The Hartree–Fock weight in carbonyl sulfide, from energy moments

Carbonyl sulfide, OCS, is linear, in the order O–C–S along z. It has O–C = 1.16 Å and C–S = 1.57 Å. Ĥ is the Coulomb Hamiltonian of 10 electrons (20 more are frozen) in 8 orbitals: 2π⁴ 9σ² 3π⁴ of Hartree–Fock (RHF) in cc-pVDZ, and the span of their 3 most occupied MP2 natural virtuals. Its rounded integrals define a finite-basis problem, not the continuum one. Energies are in mEh, with totals counted from E(RHF) = −510.290 Eh. The Fock levels are 2π −657 (60% on O), 9σ −632 (73% on S), 3π −417 (78% on S), 4π 205 (58% on C) and 10σ 375 (66% on S). Percentages are uncertified weights of orbitals on atoms and, below, of vectors in excitations i → a of the RHF determinant (only the largest are listed).

ψ is the lowest of 326 ¹A₁ states (in C₂v), with energy E₀. Bound w = |⟨Φ|ψ⟩|², for the RHF determinant Φ, from its Lanczos coefficients a_k (diagonal) and b_k, which encode its energy moments, and a sharp floor under the second level. Bounds are rounded outwards. Widths are taken from the printed bounds; other table entries, intermediate steps and diagnostics use unrounded values.

As exceptions, (V/D)², the share of the variance and the share of the slack come from the printed numbers.

The second ¹A₁ level (89% 3π → 4π), rounded down, is β = 207. A verified Cholesky factorization of Ĥ − β plus a rank-one term proves that only ψ lies below it (this step needs the whole matrix, and is not timed below). So w is Φ's whole weight below 207. These are the heaviest excitations in ψ, each with the norm V and mean energy D of its part of ĤΦ, and the first-order weight (V/D)² (all uncertified):
excitation | coupling V | energy D | (V/D)² | weight in ψ
3π² → 4π² | 173 | 1087 | 0.025 | 0.023
2π² → 4π² | 236 | 1482 | 0.025 | 0.023
9σ 3π → 4π 10σ | 155 | 1306 | 0.014 | 0.0095
9σ² → 10σ² | 99 | 1333 | 0.0055 | 0.0033
2π 3π → 4π² | 57 | 1210 | 0.0022 | 0.0027

Their V² make up 93% of the variance, b₁² = 363.87². With a₁ = 0, Cantelli's inequality gives w ≥ 207²/(207² + 363.87²) ≈ 0.244. Next, a₂ = 1506.42, so the Ritz values are 753.21 ∓ √(753.21² + 363.87²) = −83.29 and 1589.71. As E₀ is below the first, averaging (Ĥ − 1589.71)² in Φ gives w ≤ (363.87² + 1589.71²)/1673.00² ≈ 0.951 (Gauss). For the other side, the pivots of the Lanczos matrix minus β start from d₁ = −207, with d₂ = 1506.42 − 207 + 363.87²/207 = 1939.0. Closing the chain with a* = β + b₂²/d₂ = 207 + 670.98²/1939.0 = 439.2 makes β an eigenvalue, with the levels −148.8, 207 and 1887.4 (Gauss–Radau) and the lowest eigenvector (1, −0.4090, 0.4667). No spectrum with these moments has less weight below β (Chebyshev–Markov–Stieltjes), so w ≥ 1/(1 + 0.4090² + 0.4667²) ≈ 0.721.

Repeating this for 9 steps (1 ms to find a_k and b_k), the lowest levels also enclose E₀ (Lehmann, Ritz). The last column uses the uncertified w = 0.92723:
k | a_k | b_k | d_k | a* | E₀ ≥ | E₀ ≤ | w ≥ | w ≤ | width/(1 − w)
1 | 0 | 364 | −207 | −433 | −639.7 | 0 | 0.244 | 1 | 10
2 | 1506 | 671 | 1939 | 439 | −148.9 | −83.2 | 0.721 | 0.951 | 3.2
3 | 2568 | 993 | 2129 | 670 | −103.0 | −92.6 | 0.885 | 0.936 | 0.70
4 | 2408 | 1221 | 1737 | 1065 | −97.3 | −94.4 | 0.914 | 0.931 | 0.23
5 | 2981 | 1449 | 1916 | 1302 | −95.90 | −94.95 | 0.9225 | 0.9291 | 0.091
6 | 2805 | 1072 | 1503 | 971 | −95.48 | −95.19 | 0.9255 | 0.9279 | 0.033
7 | 2957 | 1457 | 1985 | 1276 | −95.344 | −95.252 | 0.92667 | 0.92752 | 0.012
8 | 2742 | 1107 | 1466 | 1043 | −95.305 | −95.276 | 0.92704 | 0.92735 | 0.0043
9 | 2079 | 887 | 1037 | 966 | −95.2944 | −95.2857 | 0.92715 | 0.92727 | 0.0016

At k = 3, 83% of the slack is in the lower bound, whose spectrum puts 0.061 at 207. The true second level has no weight, and the heaviest excited levels have 0.0051 at 613 (49% 2π → 4π), 0.015 at 1175 (28% 2π 3π² → 4π³) and 0.0075 at 1371 (19% 9σ² → 10σ²), uncertified. Lowering β to 56 or −35 would leave w ≥ 0.784 or 0.426. Knowing E₀ = −95.29 would give Eckart's w ≥ 207/302.29 ≈ 0.684, and Gordon's w ≤ 1/(1 + (95.29/363.87)²) ≈ 0.936, and then [0.899, 0.930] at k = 2, [0.9219, 0.9281] at k = 3 and [0.9256, 0.9276] at k = 4.

Varying C–S, with new orbitals each time:
C–S | b₁ | a₂ | b₂ | β | w ≥ (Cantelli) | w at k = 2 | w later | heaviest excitation
1.40 Å | 359 | 1553 | 667 | 242 | 0.312 | [0.769, 0.954] | [0.9297, 0.9347] at k = 5 | 2.8% 3π² → 4π²
1.57 Å | 364 | 1506 | 671 | 207 | 0.244 | [0.721, 0.951] | [0.9255, 0.9279] at k = 6 | 2.3% 3π² → 4π²
1.80 Å | 365 | 1452 | 663 | 178 | 0.192 | [0.678, 0.947] | [0.9172, 0.9207] at k = 6 | 2.9% 2π² → 4π²
2.10 Å | 365 | 1487 | 650 | 194 | 0.220 | [0.712, 0.949] | [0.9174, 0.9200] at k = 7 | 3.9% 2π² → 4π²
2.50 Å | 382 | 1675 | 671 | 310 | 0.396 | [0.819, 0.955] | [0.9384, 0.9404] at k = 5 | 4.4% 2π² → 4π²

So w falls at each step up to 1.80 Å.